Quantum free energy of scalar vibrations on a three-dimensional net with coordination 2 and 5 at T = 1/4

The infinite net has sites A, B and C in each cell (r₁,r₂,r₃). The bonds are A–B, A–C, A–C(−1,0,0), A–C(0,0,−1), A–C(−1,0,−1), B–C(0,−1,0) and their translates, where a bare letter means cell 0. Each site has one displacement u, with mass 1 on A, C and 2 on B. Bonds have energy ½κ(u − u′)², with κ = 1 on every bond. With ħ and Boltzmann's constant 1, bound W, the excess of the quantum over the classical free energy per mode.

Bounds are rounded outwards (lower ones down, upper ones up), and the gaps between them come from the printed numbers.

W is the mean of g = T ln(sinh y/y), y = 2√x, over the eigenvalues x = ω² of D, the matrix of force constants with each row divided by the mass of its site. As a sum of T ln(1 + x/ν²) over Matsubara frequencies ν, g(x) has derivatives of alternating sign. The absolute entries of D map the site weights (2, 1, 2) to (19, 3, 19), at most 19/2 times as much, so x ≤ 19/2.

Each of the two sites A and C has one spring to mass 2 and four springs to mass 1, so Dᵢᵢ = 5 and (D²)ᵢᵢ = 5² + 1/2 + 4×1 = 59/2.
Site B has two springs to mass 1, so Dᵢᵢ = 1 and (D²)ᵢᵢ = 1² + 2×1/2 = 2.

For k = 0, 1, …, the moments mₖ = ⟨xᵏ⟩ begin 1, 11/3, 61/3, 389/3, 2665/3, 19181/3, 143263/3, 1100999/3. The means of (19/2 − x)xᵏ begin 35/6, 29/2, 127/2, 687/2, 4091/2, 25971/2.

A Gauss, Radau or Lobatto rule replaces the spectrum by a few weighted nodes with the same moments up to order K, fixing none, one or both ends of x's range as nodes. The others are the roots of a polynomial that is orthogonal under the weight which vanishes at those ends. The rule integrates a Hermite interpolant of g, whose remainder has one sign, so rules with a node at 0 give lower bounds and the others upper bounds.
K = 1: Lobatto gives (35/57) g(0) + (22/57) g(19/2), so W ≥ 0.352.
   Gauss gives g(11/3), so W ≤ 0.449.
K = 2: Radau gives (62/183) g(0) + (121/183) g(61/11), so W ≥ 0.407.
   Radau gives 0.83164 g(87/35) + (248/1473) g(19/2) ≈ 0.27233 + 0.15374, so W ≤ 0.427.
K = 3: Lobatto gives 0.2655 g(0) + 0.6466 g(127/29) + (496/5643) g(19/2) ≈ 0 + 0.33306 + 0.08026, so W ≥ 0.4133.
   Gauss, from the roots of x² − 8x + 9, gives 0.5630 g(4 − √7) + 0.4370 g(4 + √7) ≈ 0.1098 + 0.3084, so W ≤ 0.4182.
K = 4: Radau, from the roots of 93x² − 931x + 1874, gives (527/2811) g(0) + 0.496653 g(2.79105) + 0.3158697 g(7.219706) ≈ 0 + 0.178861 + 0.236837, so W ≥ 0.4156.
   Radau, from the roots of 961x² − 6498x + 5691, gives 0.4759 g(1.034) + 0.47830 g(5.7278) + 0.04579 g(19/2) ≈ 0.07298 + 0.30223 + 0.04181, so W ≤ 0.4171.
K = 5: Lobatto, from the roots of 1897x² − 15695x + 23794, gives 0.140152 g(0) + 0.428658 g(1.99901) + 0.398873 g(6.27458) + 0.0323173 g(19/2) ≈ 0 + 0.11698 + 0.26976 + 0.02951, so W ≥ 0.41625.
   Gauss, from the roots of 527x³ − 7037x² + 24710x − 15852, gives 0.4070 g(0.8222) + 0.41378 g(4.6315) + 0.17921 g(7.8992) ≈ 0.05069 + 0.22254 + 0.14343, so W ≤ 0.41666.
K = 6: Radau, from the roots of 5284x³ − 76693x² + 309183x − 282586, gives 0.08203 g(0) + 0.3798387 g(1.290157) + 0.395765 g(5.10642) + 0.1423660 g(8.117612) ≈ 0 + 0.0709663 + 0.2293276 + 0.1162049, so W ≥ 0.416498.
   Radau, from the roots of 95041x³ − 1142265x² + 3598822x − 2107830, gives 0.381388 g(0.755460) + 0.3570176 g(4.096088) + 0.2438949 g(7.167107) + 0.0176997 g(19/2) ≈ 0.0439422 + 0.1745944 + 0.1818982 + 0.0161619, so W ≤ 0.416597.

Gaps are relative to the last row's midpoint, W ≈ 0.417, and K = 9 is skipped.
K | W ≥ | W ≤ | gap/W
6 | 0.416498 | 0.416597 | 0.024%
7 | 0.416542 | 0.416573 | 0.0074%
8 | 0.4165605 | 0.4165686 | 0.0019%
10 | 0.41656514 | 0.41656595 | 0.00019%
11 | 0.41656537 | 0.41656565 | 6.7×10⁻⁵%
These rules and 16 exact moments took 0.1 s. The Wigner–Kirkwood series begins 11/18 − 61/135 + 6224/8505 − 4264/2835 ≈ −0.6130, with growing terms from the second on. Over a range of T, K = 8 gives:
T | W ≥ | W ≤
1 | 0.146351 | 0.146352
1/2 | 0.264424 | 0.264425
1/4 | 0.416560 | 0.416569
1/8 | 0.56299 | 0.56327
1/16 | 0.6771 | 0.6784

Doubling the mass of every A changes the moments to 1, 17/6, 151/12, 793/12, 17791/48, …, and K = 11 then gives 0.33957157 ≤ W′ ≤ 0.33957164. The reduced isotopic partition-function ratio r per A has ln r = 3(W − W′)/T, so 0.9239247 ≤ ln r ≤ 0.9239290, where Bigeleisen and Mayer's first-order formula gives 1.67.